Bounds on the charge dispersion of a superconducting island with Josephson energy −12 cos φ − 2.4 cos 3φ + 3 cos 6φ

A superconducting island has H = 4(n − g)² + V in units of its charging energy e²/2C, with V = −12 cos φ − 2.4 cos 3φ + 3 cos 6φ. The phase φ has period 2π, and n = −i d/dφ counts Cooper pairs, with no cut-off. The offset charge is g. Bound the charge dispersion, Δ, which is the ground energy at g = ½ minus that at g = 0.

Bounds, including derived ones, are rounded outwards (lower ones down, upper ones up). The relative width of Δ's interval comes from the printed numbers.

Gauging g away makes ψ periodic at g = 0 and antiperiodic at g = ½. Let E₀ be the lowest periodic level, and E₊ and E₋ the lowest even and odd antiperiodic ones, so that Δ = min(E₊, E₋) − E₀. In z = cos φ, V = 96z⁶ − 144z⁴ − 9.6z³ + 54z² − 4.8z − 3. Each of these states has the sign of a known function G, so μₜ = ∫zᵗ Gψ dφ are moments of a positive measure (Handy and Bessis). Write (H − E)Gh = GR, with primes for d/dz. Then ∫GRψ = 0 for h = zᵗ is their recursion, and their Hankel minors are nonnegative.
For E₀, with G = 1 and μ₀ = 1:
  R = (4z² − 4)h″ + 4zh′ + (96z⁶ − 144z⁴ − 9.6z³ + 54z² − 4.8z − 3 − E)h
  96μₜ₊₆ − 144μₜ₊₄ − 9.6μₜ₊₃ + 54μₜ₊₂ − 4.8μₜ₊₁ + [(4t² − 3) − E]μₜ − 4t(t − 1)μₜ₋₂ = 0
  μ₆ = (15 + 5E + 24μ₁ − 270μ₂ + 48μ₃ + 720μ₄)/480
  μ₇ = (−5μ₁ + 5Eμ₁ + 24μ₂ − 270μ₃ + 48μ₄ + 720μ₅)/480
  μ₈ = (125 + 15E + 72μ₁ − 940μ₂ + 10Eμ₂ + 192μ₃ + 1620μ₄ + 96μ₅)/960
  μ₄μ₆ − μ₅² = (15μ₄ + 5Eμ₄ + 24μ₁μ₄ − 270μ₂μ₄ + 48μ₃μ₄ + 720μ₄² − 480μ₅²)/480 ≥ 0
For E₊, with G = cos(φ/2) and μ₀ = 1:
  R = (4z² − 4)h″ + (8z − 4)h′ + (96z⁶ − 144z⁴ − 9.6z³ + 54z² − 4.8z − 2 − E)h
  96μₜ₊₆ − 144μₜ₊₄ − 9.6μₜ₊₃ + 54μₜ₊₂ − 4.8μₜ₊₁ + [2(2t² + 2t − 1) − E]μₜ − 4tμₜ₋₁ − 4t(t − 1)μₜ₋₂ = 0
  μ₆ = (10 + 5E + 24μ₁ − 270μ₂ + 48μ₃ + 720μ₄)/480
  μ₇ = (20 − 30μ₁ + 5Eμ₁ + 24μ₂ − 270μ₃ + 48μ₄ + 720μ₅)/480
  μ₈ = (110 + 15E + 152μ₁ − 1030μ₂ + 10Eμ₂ + 192μ₃ + 1620μ₄ + 96μ₅)/960
  μ₄μ₆ − μ₅² = (10μ₄ + 5Eμ₄ + 24μ₁μ₄ − 270μ₂μ₄ + 48μ₃μ₄ + 720μ₄² − 480μ₅²)/480 ≥ 0
For E₋, with G = sin(φ/2) and μ₀ = 1:
  R = (4z² − 4)h″ + (8z + 4)h′ + (96z⁶ − 144z⁴ − 9.6z³ + 54z² − 4.8z − 2 − E)h
  96μₜ₊₆ − 144μₜ₊₄ − 9.6μₜ₊₃ + 54μₜ₊₂ − 4.8μₜ₊₁ + [2(2t² + 2t − 1) − E]μₜ + 4tμₜ₋₁ − 4t(t − 1)μₜ₋₂ = 0
  μ₆ = (10 + 5E + 24μ₁ − 270μ₂ + 48μ₃ + 720μ₄)/480
  μ₇ = (−20 − 30μ₁ + 5Eμ₁ + 24μ₂ − 270μ₃ + 48μ₄ + 720μ₅)/480
  μ₈ = (110 + 15E − 8μ₁ − 1030μ₂ + 10Eμ₂ + 192μ₃ + 1620μ₄ + 96μ₅)/960
  μ₄μ₆ − μ₅² = (10μ₄ + 5Eμ₄ + 24μ₁μ₄ − 270μ₂μ₄ + 48μ₃μ₄ + 720μ₄² − 480μ₅²)/480 ≥ 0

An h with R > 0 contradicts this, and so excludes E. For G = 1 and E = −6,
  h = z⁶ − 1.5z⁴ − z³ − z² − 1.9z − 0.75
  h′ = 6z⁵ − 6z³ − 3z² − 2z − 1.9
  h″ = 30z⁴ − 18z² − 6z − 2
  R = 96z¹² − 288z¹⁰ − 105.6z⁹ + 174z⁸ − 28.8z⁷ + 147.6z⁶ + 236.4z⁵ − 143.46z⁴ − 129.6z³ + 21.62z² + 14.3z + 5.75
R is positive for −1 < z < 1, with minimum 0.093 at z ≈ 0.633. Here h changes sign at z ≈ −0.503. Kept only where h < 0, so that hR < 0, the test function is a trial state of energy below E, so E₀ < −6.
For G = cos(φ/2) and E = −8.6,
  h = −z⁶ + 1.7z⁴ + 0.3z + 0.87
  h′ = −6z⁵ + 6.8z³ + 0.3
  h″ = −30z⁴ + 20.4z²
  R = −96z¹² + 307.2z¹⁰ + 9.6z⁹ − 298.8z⁸ + 17.28z⁷ + 0.72z⁶ − 27.36z⁵ + 139.06z⁴ − 19.352z³ − 36.06z² + 0.204z + 4.542
R is positive for −1 < z < 1, with minimum 0.12 at z ≈ 0.932. As h > 0 too, the local energy E + R/h exceeds E, and E₊ > −8.6 (Barta).
The table has the best bounds found as more moments are used, each with an exactly checked h. Diagonalization guides the search for E.

moments up to | E₀ | E₊ | E₋ | Δ | seconds
z⁶ | [−14.2, 17.5] | [−13.2, 18.6] | [−13.2, 18.5] | ≤ 32.7 | 0.1
z⁸ | [−10.9, −2.7] | [−10.7, −4.4] | [−2.9, 5.9] | ≤ 6.5 | 0.1
z¹⁰ | [−10.5, −5.1] | [−10.4, −5.2] | [−0.6, 4.9] | ≤ 5.3 | 0.1
z¹² | [−8.7, −6.6] | [−8.4, −7.2] | [0.8, 3.6] | ≤ 1.5 | 0.2
z¹⁶ | [−7.825, −7.772] | [−7.817, −7.771] | [1.852, 1.902] | ≤ 0.054 | 0.3
z²⁰ | [−7.79887, −7.79818] | [−7.79471, −7.79446] | [1.8769, 1.87798] | [0.00347, 0.00441] | 0.4
z²⁴ | [−7.798542, −7.798514] | [−7.794602, −7.794589] | [1.877522, 1.877555] | [0.003912, 0.003953] | 0.7
z²⁸ | [−7.79852839, −7.79852824] | [−7.79459550, −7.79459537] | [1.87753692, 1.87753709] | [0.00393274, 0.00393302] | 1

The last interval for Δ has a width of 7.1×10⁻⁵ times its midpoint. At g = ½ the ground state is even about φ = 0 in this gauge, and the first excitation energy lies in [9.67213229, 9.67213259].

The same method gives Δ as the capacitance is scaled, with V and the unit of energy kept. The factor 3 was not tried, as diagonalization gives too small a Δ there.

factor | Δ
0.5 | [0.091483, 0.091577]
1 | [0.00393274, 0.00393302]
2 | [0.000043072, 0.000043084]